The order of the low levels of BHe₂⁷⁺ (isosceles triangle with apex angle 120°, R = 0.8 bohr)

Two electrons move in the continuum around fixed nuclei: B and He(2) are each a distance R from He(1), at an angle of 120°, where R = 0.8. In atomic units Ĥ = h₁ + h₂ + 1/r₁₂, with h = −∇²/2 − 5/r_B − 2/r_He(1) − 2/r_He(2). Energies omit the nuclear repulsion, 4/0.8 + 10/0.8 + 10/1.3856 ≈ 24.717. The point group is Cs, with B at (0.47, 0, 0), He(1) at (−0.29, −0.26, 0) and He(2) at (−0.89, 0.26, 0). Levels are numbered 1¹A′, 2¹A′, … in each sector. How much of their order can be proved?

Bounds are rounded outwards (lower ones down, upper ones up). Gaps come from the printed numbers.

The states of h below −3.24 are counted by the eigenvalues above 1 of its Birman–Schwinger kernel. Expanding that in 1518 Sturmians, with a bound on the rest, shows that eigenvalue number 14 is at most 0.962, so there are only 13: 9×a′ + 4×a″. Gaussian orbitals |i⟩ approximate those, and 5×a′ + 2×a″ more allow for correlation. Bounds on their residuals prove h ≥ Σ eᵢ|i⟩⟨i| − 3.24(1 − P), where P projects on all 20. These are the main ones used below, with their radius about the centre of charge, their mean inverse distance from each kind of centre (which shows where they sit) and their e:

orbital | √⟨r²⟩ | ⟨1/r_B⟩ | ⟨1/r_He(1)⟩ | ⟨1/r_He(2)⟩ | e
1a′ | 0.561 | 4.93 | 1.32 | 0.74 | −16.522
2a′ | 0.718 | 1.39 | 2.45 | 1.53 | −9.608
3a′ | 0.949 | 1.21 | 1.39 | 1.33 | −6.977
1a″ | 0.943 | 1.37 | 1.15 | 0.79 | −6.575
4a′ | 1.1 | 1.23 | 1.13 | 1.36 | −5.905
5a′ | 1.3 | 1.37 | 0.82 | 0.81 | −5.572

Without repulsion a configuration has its bare energy, the sum of its e. A state with an electron outside P is only known to lie above −16.522 − 3.24 = −19.762, a ceiling on every bound from these orbitals. Bazley's projection restores part of the repulsion: by Cauchy–Schwarz, 1/r₁₂ is at least the operator that is (Q r₁₂ Q)⁻¹ on a set Q of configurations and 0 elsewhere, so that replacement lowers every level. Here Q holds all 400 products, and the true Ĥ in the same space gives upper bounds (9.9 s). Each gap is relative to the level's distance below the one-electron ion at −16.520.

level | leading configuration (uncertified) | its bare energy | lower | upper | gap
1¹A′ | (1a′)² 98% | −16.522 − 16.522 = −33.044 | −30.429 | −30.112 | 2.3%
1³A′ | 1a′ 2a′ 99% | −16.522 − 9.608 = −26.130 | −25.052 | −25.019 | 0.39%
2¹A′ | 1a′ 2a′ 97% | −16.522 − 9.608 = −26.130 | −24.879 | −24.768 | 1.3%
2³A′ | 1a′ 3a′ 97% | −16.522 − 6.977 = −23.499 | −22.467 | −22.434 | 0.56%
3¹A′ | 1a′ 3a′ 95% | −16.522 − 6.977 = −23.499 | −22.381 | −22.310 | 1.2%
1³A″ | 1a′ 1a″ 98% | −16.522 − 6.575 = −23.097 | −21.953 | −21.918 | 0.65%
1¹A″ | 1a′ 1a″ 96% | −16.522 − 6.575 = −23.097 | −21.846 | −21.773 | 1.4%
3³A′ | 1a′ 4a′ 95% | −16.522 − 5.905 = −22.427 | −21.406 | −21.346 | 1.2%
4¹A′ | 1a′ 4a′ 95% | −16.522 − 5.905 = −22.427 | −21.297 | −21.173 | 2.7%
4³A′ | 1a′ 5a′ 97% | −16.522 − 5.572 = −22.094 | −21.123 | −21.075 | 1.1%
5¹A′ | 1a′ 5a′ 96% | −16.522 − 5.572 = −22.094 | −21.003 | −20.870 | 3.1%

The same calculation puts every other level at −20.263 or above, so exactly 6·1 + 5·3 = 21 states lie lower, counting each level's spin and spatial degeneracy. The proved order is 1¹A′ < 1³A′ < 2¹A′ < 2³A′ < 3¹A′ < 1³A″ < 1¹A″ < 3³A′ < 4¹A′ < 4³A′ < 5¹A′.

Separate Temple–Lehmann bounds with correlated Gaussians narrow 1¹A′ to [−30.1295773, −30.1295437], 1³A′ to [−25.022878, −25.022398] and 1³A″ to [−21.92476, −21.92352].

Where one configuration makes up at least half of both a triplet and a singlet of the same symmetry, the best of these enclosures test Hund's rule. The means are those of the pure configuration in each spin:

configuration | levels | ⟨r₁₂⟩ | ⟨1/r₁₂⟩ | singlet − triplet | lower level
1a′ 2a′ | 1³A′, 2¹A′ | 1.01, 0.948 | 1.14, 1.42 | [0.143398, 0.254878] | triplet
1a′ 3a′ | 2³A′, 3¹A′ | 1.08, 1.04 | 1.11, 1.27 | [0.053, 0.157] | triplet
1a′ 1a″ | 1³A″, 1¹A″ | 0.971, 0.908 | 1.23, 1.44 | [0.07752, 0.15176] | triplet
1a′ 4a′ | 3³A′, 4¹A′ | 1.18, 1.13 | 1.09, 1.29 | [0.049, 0.233] | triplet
1a′ 5a′ | 4³A′, 5¹A′ | 1.15, 1.13 | 1.03, 1.26 | [0.072, 0.253] | triplet